Borromean windows of AABB and its parts, in exponential wells

Particles move in the three-dimensional continuum at zero total momentum, with H = Σkᵢpᵢ² + gΣxᵢⱼ v(rᵢⱼ), p = −i∇ and v(r) = −exp(−r). Here k = ħ²/2m is 1/4 for A and 1 for B, and x is 0.32 for AA, 1 for AB and 0.8 for BB. Like particles are bosons. For AAB, ABB and AABB, numbered as written, bound the critical g above which H has negative spectrum. Which can be bound while none of their parts is?

Bounds are rounded outwards (lower ones down, upper ones up), which can only narrow a proved window. The table's ratios come from the printed bounds, and are also rounded outwards.

Counting nodes at zero energy shows that p² + gv first binds at g₀ ∈ [1.4457, 1.4458]. So a pair binds at g₀(kᵢ + kⱼ)/x, which is in [2.258, 2.260] for AA, [1.807, 1.808] for AB and [3.614, 3.615] for BB.
If the kinetic energy T is at least Σaᵢⱼpᵢⱼ², with each pᵢⱼ conjugate to rᵢⱼ, then H ≥ 0 for g ≤ g₀ min(a/x). The naive shares (kᵢ + kⱼ)/(number of bodies − 1) drop each pair's overall motion, and Hall and Post's (kᵢ + kⱼ)(mᵢ + mⱼ)/Σm do not. Better still, take a simplex with squared edges Dᵢⱼ, put (Dⱼₗ − Dᵢₗ)/2Dᵢⱼ of each spectator's pₗ into pᵢⱼ, match T whenever pᵢ = −pⱼ and the rest vanish, and tune D until a is nearly proportional to x. Shares and their equations are exact rationals, used unrounded, and decimals of a/x are rounded down. In the other direction, a trial state has negative energy above g = ⟨T⟩/⟨−Σxv⟩.

AAB. For AA and AB, the naive a/x = (25/32, 5/8) gives 0.903, and Hall and Post's (25/18, 25/36) gives 1.003. Edges D₁₂ = 14 and D₁₃ = 19 give p₁₂ = (p₁ − p₂)/2 and p₁₃ = (p₁ − p₃)/2 + (5/38)p₂. Matching needs
a₁₂ + 0.2715 a₁₃ ≈ 0.5
(1/4) a₁₂ + 1.3989 a₁₃ ≈ 1.25
so T ≈ 0.2706 p₁₂² + 0.8452 (p₁₃² + p₂₃²). Now a/x ≥ (0.8454, 0.8452), and nothing binds up to 1.221. A Gaussian with ⟨r²⟩ ≈ (12.0, 15.8) has ⟨T⟩ ≤ 0.2913 and ⟨Σxv⟩ ≤ −0.1574, so its energy is negative from g = 1.851.

ABB. For AB and BB, the naive a/x = (5/8, 5/4) gives 0.903, and Hall and Post's (25/24, 5/6) gives 1.204. Edges D₁₂ = 20 and D₂₃ = 31 give p₁₂ = (p₁ − p₂)/2 + (11/40)p₃ and p₂₃ = (p₂ − p₃)/2. Matching needs
1.0506 a₁₂ + (1/4) a₂₃ ≈ 1.25
1.2013 a₁₂ + a₂₃ ≈ 2
so T ≈ 0.9996 (p₁₂² + p₁₃²) + 0.7993 p₂₃². Now a/x ≥ (0.9995, 0.9990), and nothing binds up to 1.444. A Gaussian with ⟨r²⟩ ≈ (13.8, 21.1) has ⟨T⟩ ≤ 0.4102 and ⟨Σxv⟩ ≤ −0.1870, so its energy is negative from g = 2.194.

AABB. For AA, AB and BB, the naive a/x = (25/48, 5/12, 5/6) gives 0.602, and Hall and Post's (5/4, 5/8, 1/2) gives 0.722. Edges D₁₂ = 14, D₁₃ = 22 and D₃₄ = 32 give p₁₂ = (p₁ − p₂)/2, p₁₃ = (p₁ − p₃)/2 + (2/11)p₂ + (5/22)p₄ and p₃₄ = (p₃ − p₄)/2. Matching needs
a₁₂ + (49/121) a₁₃ = 1/2
(1/4) a₁₂ + (373/242) a₁₃ + (1/4) a₃₄ = 5/4
(256/121) a₁₃ + a₃₄ = 2
so T = (2/9) p₁₂² + (605/882) (p₁₃² + p₁₄² + p₂₃² + p₂₄²) + (242/441) p₃₄². Now a/x ≥ (25/36, 0.6859, 0.6859), and nothing binds up to 0.991. A Gaussian with ⟨r²⟩ ≈ (10.0, 15.1, 21.6) has ⟨T⟩ ≤ 0.5168 and ⟨Σxv⟩ ≤ −0.3429, so its energy is negative from g = 1.508.

Sums of correlated Gaussians (their number and time in brackets) give upper bounds. The last column is the critical g relative to the g at which one of the cluster's pairs first binds, so it is at most 1.
cluster | critical g ≥ | ≤, small basis | ≤, large basis | ratio
AAB | 1.221 | 1.477 (8, 0.2 s) | 1.468 (32, 1.5 s) | [0.675, 0.813]
ABB | 1.444 | 1.708 (8, 0.1 s) | 1.692 (32, 1.4 s) | [0.798, 0.937]
AABB | 0.991 | 1.265 (10, 0.6 s) | 1.259 (48, 13 s) | [0.548, 0.697]
AAB is bound with no bound part for 1.468 < g ≤ 1.807. ABB is bound with no bound part for 1.692 < g ≤ 1.807. AABB has negative spectrum before any pair does, but AAB is only excluded up to 1.221, so which of them binds first is undecided.